Two qubits with XY exchange, and one mode with tilted coupling

With Pauli matrices X, Y, Z and an untruncated oscillator a, in units of a's quantum,
H = 0.5(Z₁ + Z₂) + 0.25(X₁X₂ + Y₁Y₂) + a†a + (0.4(X₁ − X₂) + 0.2(Z₁ − Z₂))(a + a†).
Bound the ground energy E from below, by sums of squares and by constraints on the ground state's moments.

Bounds are rounded outwards (lower ones down, upper ones up). Gaps and percentages come from the printed numbers, unless stated otherwise.

H is real and commutes with the relabelling (2 → 1, 1 → 2, a → −a). A Ritz state with up to 10 quanta gives E ≤ −1.33767385, which is S ≈ 0.338 below the uncoupled level at −1.000. Dropping the square A†A with A = 0.4(X₁ − X₂) + 0.2(Z₁ − Z₂) + a leaves −0.4 + 0.5(Z₁ + Z₂) + 0.57X₁X₂ + 0.16(X₁Z₂ + Z₁X₂) + 0.25Y₁Y₂ + 0.08Z₁Z₂, so E ≥ −1.4086, a gap of 0.21 S.

Any other squares A†A may be dropped too, if what remains acts on the qubits alone. Letting A combine a, a† and qubit operators of the same symmetry gives −1.3440, closing 91% of that gap. Further terms in A, the best pair first, with the runners-up in brackets:
X₁X₂a and X₁X₂a†: −1.3426, 93% closed (in their place, the pair with Z₁Z₂a would reach about −1.3427 and that with Y₁Y₂a −1.3435).
Y₁Y₂a and Y₁Y₂a†: −1.3390, 98% closed (in their place, the pair with Z₁Z₂a would reach about −1.3390 and that with (X₁a + X₂a) −1.3420).
(X₁Z₂a + Z₁X₂a) and (X₁Z₂a† + Z₁X₂a†): −1.33808, 99% closed (in their place, the pair with (i(Y₁a + Y₂a)) would reach about −1.33808 and that with Z₁Z₂a −1.33808).

Allowing every A that is linear in the oscillator is the same as minimizing ⟨H⟩ over moments of degree 2 with all ⟨A†A⟩ ≥ 0, and gives −1.33808. An eigenstate also has ⟨[H, O]⟩ = 0, which that optimum violates. Of the most violated cases, these four gain most, with shares from unrounded bounds:
[H, X₁a] = −0.4 + 0.2iY₁ + 0.4X₁X₂ + 0.2X₁Z₂ − X₁a + iY₁a − 0.5iZ₁Y₂a + 0.4i(Y₁a² + Y₁a†a) has the mean 0.0021. Imposed alone, it closes 1.0% of what is left.
[H, Z₁a] = −0.2 − 0.4iY₁ + 0.4Z₁X₂ + 0.2Z₁Z₂ − Z₁a + 0.5i(X₁Y₂a − Y₁X₂a) − 0.8i(Y₁a² + Y₁a†a) has the mean 0.0012. Imposed alone, it closes under 1% of what is left.
[H, iY₁Z₂a] = 0.2iY₁ + 0.2X₁Z₂ − 0.4(Y₁Y₂ + Z₁Z₂) − 0.5X₂a + X₁Z₂a − iY₁Z₂a + 0.4(X₁Z₂a² + X₁Z₂a†a) − 0.8(Y₁Y₂a² + Y₁Y₂a†a + Z₁Z₂a² + Z₁Z₂a†a) has the mean 0.0021. Imposed alone, it closes under 1% of what is left.
[H, iX₁Y₂a] = −0.4iY₂ − 0.2(X₁X₂ + Y₁Y₂) + 0.4X₁Z₂ + 0.5(Z₁a − Z₂a) + X₁X₂a − Y₁Y₂a − iX₁Y₂a − 0.4(X₁X₂a² + X₁X₂a†a + Y₁Y₂a² + Y₁Y₂a†a) + 0.8(X₁Z₂a² + X₁Z₂a†a) has the mean 0.0012. Imposed alone, it closes under 1% of what is left.
A ground state has ⟨O†[H, O]⟩ ≥ 0 as well, since O cannot lower its energy. One case limits the fourth moment:
O = a²: ⟨0.8(X₁a†²a − X₂a†²a) + 0.4(Z₁a†²a − Z₂a†²a) + 2a†²a²⟩ ≤ 0.

In the table O runs over the products whose commutator fits the degree, and ⟨Oᵢ†[H, Oⱼ]⟩ is a positive matrix.
constraints | moments | lower bound | gap/S | time
degree 2: squares | 29 | −1.33808 | 0.0012 | 10 ms
and [H, O] | 29 | −1.33798 | 9.1e-4 | 20 ms
and O†[H, O] | 29 | −1.33798 | 9.1e-4 | 30 ms
degree 4: squares alone | 68 | −1.33808 | 0.0012 | 40 ms
and O†[H, O] for O = a² | 68 | −1.337696 | 6.6e-5 | 40 ms
and [H, O] | 68 | −1.3376807 | 2.0e-5 | 40 ms
and O†[H, O] | 68 | −1.33767415* | 8.9e-7 | 0.2 s
*Proved, but the solver was too inaccurate to tell whether these constraints give more.
Squares of degree 4 alone gain nothing, as their quartic terms cannot cancel. The solver's residuals are bounded with the ground state's ‖aᵏψ‖ ≤ 1.2ᵏ, which follows from taking those powers for O. Maximizing ⟨H⟩ under the last row's constraints gives E ≤ −1.3376737 with no trial state.

With ⟨H⟩ held below the Ritz bound, the sixth row encloses these moments of the equal mixture of ground states:
moment | first row's optimum (uncertified) | proved
⟨Z₁⟩ | −0.674 | [−0.6744, −0.6743]
⟨X₁X₂⟩ | −0.471 | [−0.4710, −0.4708]
⟨Y₁Y₂⟩ | 0.012 | [0.0131, 0.0133]
⟨X₁a⟩ | −0.545 | [−0.5433, −0.5431]
⟨Z₁a⟩ | −0.142 | [−0.1414, −0.1413]
⟨a²⟩ | 0.493 | [0.4910, 0.4912]
⟨a†a⟩ | 0.435 | [0.4332, 0.4334]